Handy–Bessis bounds for a symmetric top in the potential 30 cos θ − cos⁶θ, with M = 1 and K = −1

A symmetric top, whose axis is at an angle θ to a field, has H = J² + V with V = 30 cos θ − cos⁶θ. Energies are in units of the rotational constant B, and leave out the constant (A − B)K². The angular momentum is M = 1 about the field and K = −1 about the axis, and J is not truncated. Bound the lowest level of this sector, E₀.

Bounds, including derived ones, are rounded outwards (lower ones down, upper ones up). Widths come from the printed numbers.

Let z = cos θ, with a prime for d/dz. The lowest state has no node, so μₜ = ∫zᵗ Gψ dz, with G = (1 − z), are the moments of a positive measure. For a test function Gh, (H − E)Gh = GR with
  R = (z² − 1)h″ + (4z + 2)h′ + (−z⁶ + 30z + 2 − E)h.
At E = E₀, ∫GRψ dz = 0. Taking h = zᵗ gives
  −μₜ₊₆ + 30μₜ₊₁ + [(t + 1)(t + 2) − E]μₜ + 2tμₜ₋₁ − t(t − 1)μₜ₋₂ = 0
With μ₀ = 1, in terms of E, μ₁, μ₂, μ₃ and μ₄,
  μ₆ = 2 − E + 30μ₁
  μ₇ = 2 + 6μ₁ − Eμ₁ + 30μ₂
  μ₈ = −2 + 4μ₁ + 12μ₂ − Eμ₂ + 30μ₃
  μ₉ = −6μ₁ + 6μ₂ + 20μ₃ − Eμ₃ + 30μ₄

Their Hankel matrix must be positive, also when weighted by 1 − z². For instance,
  μ₄μ₆ − μ₅² = 2μ₄ − Eμ₄ + 30μ₁μ₄ − μ₅² ≥ 0
  μ₆μ₈ − μ₇² = −8 + 2E − 76μ₁ − 96μ₂ − 14Eμ₂ + E²μ₂ + 60μ₃ − 30Eμ₃ + 84μ₁² + 12Eμ₁² − E²μ₁² + 30Eμ₁μ₂ + 900μ₁μ₃ − 900μ₂² ≥ 0
Where that fails, some h has R > 0, which the integral above forbids at E₀. At E = −25,
  h = z² + z + 0.4
  h′ = 2z + 1
  h″ = 2
  R = −z⁸ − z⁷ − 0.4z⁶ + 30z³ + 67z² + 47z + 10.8
R is positive for −1 < z < 1, with minimum 0.22 at z ≈ −0.567. As h > 0 too, the local energy E + R/h exceeds E, and E₀ > −25 (Barta).
At E = −22.5,
  h = z⁴ + z³ + 0.8z² + 0.1z + 0.064
  h′ = 4z³ + 3z² + 1.6z + 0.1
  h″ = 12z² + 6z + 1.6
  R = −z¹⁰ − z⁹ − 0.8z⁸ − 0.1z⁷ − 0.064z⁶ + 30z⁵ + 82.5z⁴ + 74.5z³ + 24.6z² + 1.97z + 0.168
R is positive for −1 < z < 1, with minimum 0.019 at z ≈ −0.723. Also h > 0, so E₀ > −22.5.
At E = −15,
  h = −z² + 2z + 1
  h′ = −2z + 2
  h″ = −2
  R = z⁸ − 2z⁷ − z⁶ − 30z³ + 33z² + 68z + 23
R is positive for −1 < z < 1, with minimum 0.53 at z ≈ −0.575. Here h changes sign at z ≈ −0.414. Kept only where h < 0, so that hR < 0, the test function is a trial state of energy below E, so E₀ < −15.
At E = −21.8,
  h = −z⁴ + z³ + z² + z + 0.17
  h′ = −4z³ + 3z² + 2z + 1
  h″ = −12z² + 6z + 2
  R = z¹⁰ − z⁹ − z⁸ − z⁷ − 0.17z⁶ − 30z⁵ − 21.8z⁴ + 63.8z³ + 81.8z² + 30.9z + 4.046
R is positive for −1 < z < 1, with minimum 0.037 at z ≈ −0.865. Here h changes sign at z ≈ −0.201, so E₀ < −21.8.
The table has the best bounds found as more moments are used, each with an exactly checked h. Diagonalization guides the search for E. The interval's width is relative to the first excitation energy in this sector, E₁ − E₀ ≈ 14.9.

moments up to | matrix size | E₀ | width | seconds
z⁶ | 4 | [−29.1, 31.4] | 4.1 | 0.06
z⁸ | 5 | [−24.0, −17.4] | 0.44 | 0.04
z¹⁰ | 6 | [−22.42, −21.95] | 0.032 | 0.04
z¹² | 7 | [−22.251, −22.218] | 0.0022 | 0.04
z¹⁴ | 8 | [−22.2380, −22.2357] | 1.5×10⁻⁴ | 0.05
z¹⁶ | 9 | [−22.23705, −22.23692] | 8.7×10⁻⁶ | 0.07
z²⁰ | 11 | [−22.2369964, −22.2369960] | 2.7×10⁻⁸ | 0.1

With moments up to z¹⁰: without the matrix weighted by 1 − z², only E₀ ≤ −19.5 is found.

E₀ is concave in the coefficient of z⁶ in V, with slope ⟨z⁶⟩. The same method gives E₀ ≥ −22.403325 at −1.3 and E₀ ≥ −22.071529 at −0.7. The chords to E₀ ≤ −22.2369960 at −1 put ⟨z⁶⟩ in [0.5515, 0.5545], and diagonalization gives 0.5530.

Let E* be the lowest level for M = 2. With test functions (1 − z)^(3/2) (1 + z)^(1/2) h,
  R = (z² − 1)h″ + (6z + 2)h′ + (−z⁶ + 30z + 6 − E)h
  −μₜ₊₆ + 30μₜ₊₁ + [(t + 2)(t + 3) − E]μₜ + 2tμₜ₋₁ − t(t − 1)μₜ₋₂ = 0
  μ₆ = 6 − E + 30μ₁
  μ₇ = 2 + 12μ₁ − Eμ₁ + 30μ₂
  μ₈ = −2 + 4μ₁ + 20μ₂ − Eμ₂ + 30μ₃
At E = −13.4,
  h = z⁴ + z³ + z² + 0.12z + 0.11
  h′ = 4z³ + 3z² + 2z + 0.12
  h″ = 12z² + 6z + 2
  R = −z¹⁰ − z⁹ − z⁸ − 0.12z⁷ − 0.11z⁶ + 30z⁵ + 85.4z⁴ + 81.4z³ + 31z² + 4.348z + 0.374
R is positive for −1 < z < 1, with minimum 0.014 at z ≈ −0.701. Also h > 0, so E* > −13.4.
At E = −12.5,
  h = −z⁴ + z³ + 0.8z
  h′ = −4z³ + 3z² + 0.8
  h″ = −12z² + 6z
  R = z¹⁰ − z⁹ − 0.8z⁷ − 30z⁵ − 24.5z⁴ + 34.5z³ + 42z² + 13.6z + 1.6
R is positive for −1 < z < 1, with minimum 0.076 at z ≈ −0.751. Here h changes sign at z = 0, so E* < −12.5.
Moments up to z²⁰ put E* in [−12.9679703, −12.9679699], and E* − E₀ in [9.2690257, 9.2690265].